The 5fπ level of FN¹⁵⁺ at R = 4 bohr

An electron in ℝ³ has H = −½Δ − 9/r_A − 7/r_B in atomic units, with A and B fixed 4 apart. In ξ = (r_A+r_B)/4 and η = (r_B−r_A)/4, 5fπ has axial angular momentum m = 1, one node in ξ and 2 nodes in η. We enclose the 5fπ eigenvalue E.

Bounds are rounded outwards (lower ones down, upper ones up). Gaps and percentages come from the printed numbers, unless stated otherwise.

At R = 0 the level is the 5f state of charge 16, at −128/25. 3pπ, 4dπ and 5fπ never cross, so at large R they end at −9/2 (n = 3 on A), −49/18 (n = 3 on B) and −81/32 (n = 4 on A), 5fπ with parabolic numbers n₁ = 1, n₂ = 1.

With E = −(1/8)p², 2r_Ar_B(H−E) splits into
X = −∂(ξ²−1)∂ + 1/(ξ²−1) + p²(ξ²−1) − 64ξ on ξ > 1 and Y = −∂(1−η²)∂ + 1/(1−η²) + p²(1−η²) − 8η on |η| < 1.
Let α be X's second eigenvalue, and β Y's third. Both grow with p, and they cancel at the p of 5fπ. So any p and λ with α ≥ λ ≥ −β prove E ≥ −(1/8)p², and the reverse inequalities prove the reverse.

For a lower bound take p = 5.87 and λ = −32, and put ν = 64/2p = 3200/587 and x = 11.74(ξ−1). Expand in Laguerre functions, f = √x e^(−x/2) Σ cₖLₖ⁽¹⁾(x), whose squared norms go as the binomials C(k+1,1). X is the diagonal 23.48(k+1) − ν(ν−1) − 64, plus D†D with D = x d/dx + x/2 − 2613/587, minus 5.87/(x+23.48). D†D is a sum of squares that link neighbouring k. The last term is −1/4 plus more squares, since f²x/(x+23.48) is the minimum of (f−d)² + xd²/23.48 over a second series d with coefficients dₖ. Dropping the squares that reach k ≥ 3 can only lower X + 32. It leaves a diagonal tail ≥ 37.4 and this form, exact in the proof and rounded here:
−33.04c₀² − 19.11c₁² + 41.77c₂² + (3.951c₀ + 2c₁)² + 2(2.951c₁ + 3c₂)² + 0.25(c₀ − d₀)² + 0.5(c₁ − d₁)² + 0.75(c₂ − d₂)² + 0.02129(d₀ − d₁)² + 0.06388(d₁ − d₂)².
Gaussian elimination, here and below on the exact form, gives the pivots 0.271 (d₀), −17.4 (c₀), 0.584 (d₁), 5.95 (c₁), 0.806 (d₂), 7.42 (c₂). Each negative one counts an eigenvalue under λ, and with one negative pivot, α ≥ −32.

On series Σ (2l+1)uₗPₗ⁽¹⁾(η) of associated Legendre functions, Y − 32 has the form Σ C(l+1,2)[(2l+1)(l²+l−40)uₗ² + 8(l+2)(uₗ−uₗ₊₁)² + 34.4569(l+2)(l+3)(uₗ−uₗ₊₂)²/(2l+3)]. Dropping the squares that reach l ≥ 9 leaves a tail ≥ 50 and this symmetric 8×8 band matrix:
l | diagonal | to l+1 | to l+2 | pivot
1 | −7.303 | −24 | −82.70 | −7.30
2 | −94.66 | −96 | −295.3 | −15.8
3 | −68.17 | −240 | −689.1 | 2825
4 | 531.0 | −480 | −1316 | 1650
5 | 2586 | −840 | −2226 | 1328
6 | 7519 | −1344 | −3473 | 3726
7 | 12306 | −2016 | – | 3033
8 | 25073 | – | – | 8950
With 2 negative pivots, β ≥ 32 and E ≥ −(1/8)(5.87)² ≥ −4.31.

For an upper bound keep every square, but set the coefficients with k ≥ 3 or l ≥ 9 to zero, which can only raise α and β. At p = 5.8, λ = −32 and ν = 160/29, X + 32 gives
−33.97c₀² − 21.55c₁² + 37.28c₂² + (4.017c₀ + 2c₁)² + 2(3.017c₁ + 3c₂)² + 3(2.017c₂)² + 0.25(c₀ − d₀)² + 0.5(c₁ − d₁)² + 0.75(c₂ − d₂)² + 0.02155(d₀ − d₁)² + 0.06466(d₁ − d₂)² + 0.1293d₂²,
with pivots 0.272 (d₀), −17.8 (c₀), 0.585 (d₁), 4.34 (c₁), 0.936 (d₂), −7.52 (c₂), so α < −32. Y − 32 gives Σ C(l+1,2)[(2l+1)(l²+l−40)uₗ² + 8(l+2)(uₗ−uₗ₊₁)² + 33.64(l+2)(l+3)(uₗ−uₗ₊₂)²/(2l+3)]:
l | diagonal | to l+1 | to l+2 | pivot
1 | −9.264 | −24 | −80.74 | −9.26
2 | −101.7 | −96 | −288.3 | −39.5
3 | −86.46 | −240 | −672.8 | 941
4 | 492.8 | −480 | −1284 | 1391
5 | 2516 | −840 | −2174 | 926
6 | 7405 | −1344 | −3391 | 1956
7 | 17240 | −2016 | – | −6315
8 | 34882 | – | – | 53480
With 3 negative pivots, β < 32 and E < −4.20.

Keeping N Laguerre and L Legendre terms, and tuning p, gives these bounds on E. The spreads are the distances between the two bounds on α, and on β, at the true p.
N | L | α spread | β spread | lower | upper | gap/(−E) | time
0 | 0 | – | – | −9.57 | none | – | 6 ms
3 | 4 | 0.4 | 14 | −5.58 | −3.97 | 38% | 9 ms
3 | 6 | 0.4 | 4 | −4.58 | −4.19 | 9.2% | 10 ms
3 | 8 | 0.4 | 0.2 | −4.279 | −4.232 | 1.1% | 9 ms
4 | 10 | 0.002 | 0.003 | −4.24071 | −4.24033 | 0.0090% | 8 ms
5 | 12 | 2×10⁻¹⁰ | 2×10⁻⁵ | −4.2403842 | −4.2403828 | 3.3×10⁻⁵% | 9 ms
5 | 14 | 2×10⁻¹⁰ | 6×10⁻⁸ | −4.2403828635 | −4.2403828594 | 9.7×10⁻⁸% | 9 ms
The first row, with no squares, solves 8p + 32/p − 1024/p² = 60.25. With long cuts but one whole group of squares omitted, the bound is −7.14 without p²(1−η²) (68% too low), −4.89 without D†D (15% too low), −4.65 without 8(1−η) (9.7% too low) and −4.2432 without the differences of the dₖ (0.066% too low).

Uncertified, the eigenfunctions of X and Y for 5fπ have ⟨ξ⟩ = 1.404, ⟨ξ²⟩ = 2.072, ⟨η⟩ = 0.455 and ⟨η²⟩ = 0.359. So ⟨1/r_A⟩ = (1/2)(1.404 + 0.455)/(2.072 − 0.359) = 0.543, ⟨1/r_B⟩ = (1/2)(1.404 − 0.455)/(2.072 − 0.359) = 0.277. Their unrounded values give ⟨−½Δ⟩ = 2.59 and, by the virial theorem, dE/dR = 0.41.

Changing B's charge at R = 4, cuts that reach a gap of 0.01% before rounding give:
Z_B | p | N | L | E
0 | 3.6 | 4 | 11 | [−1.6201, −1.6199]
1.75 | 4.1 | 4 | 11 | [−2.0736, −2.0733]
3.5 | 4.6 | 5 | 10 | [−2.6108, −2.6105]
5.25 | 5.2 | 4 | 10 | [−3.4200, −3.4197]
7 | 5.8 | 4 | 10 | [−4.2408, −4.2403]
8.75 | 6.2 | 5 | 10 | [−4.7705, −4.7702]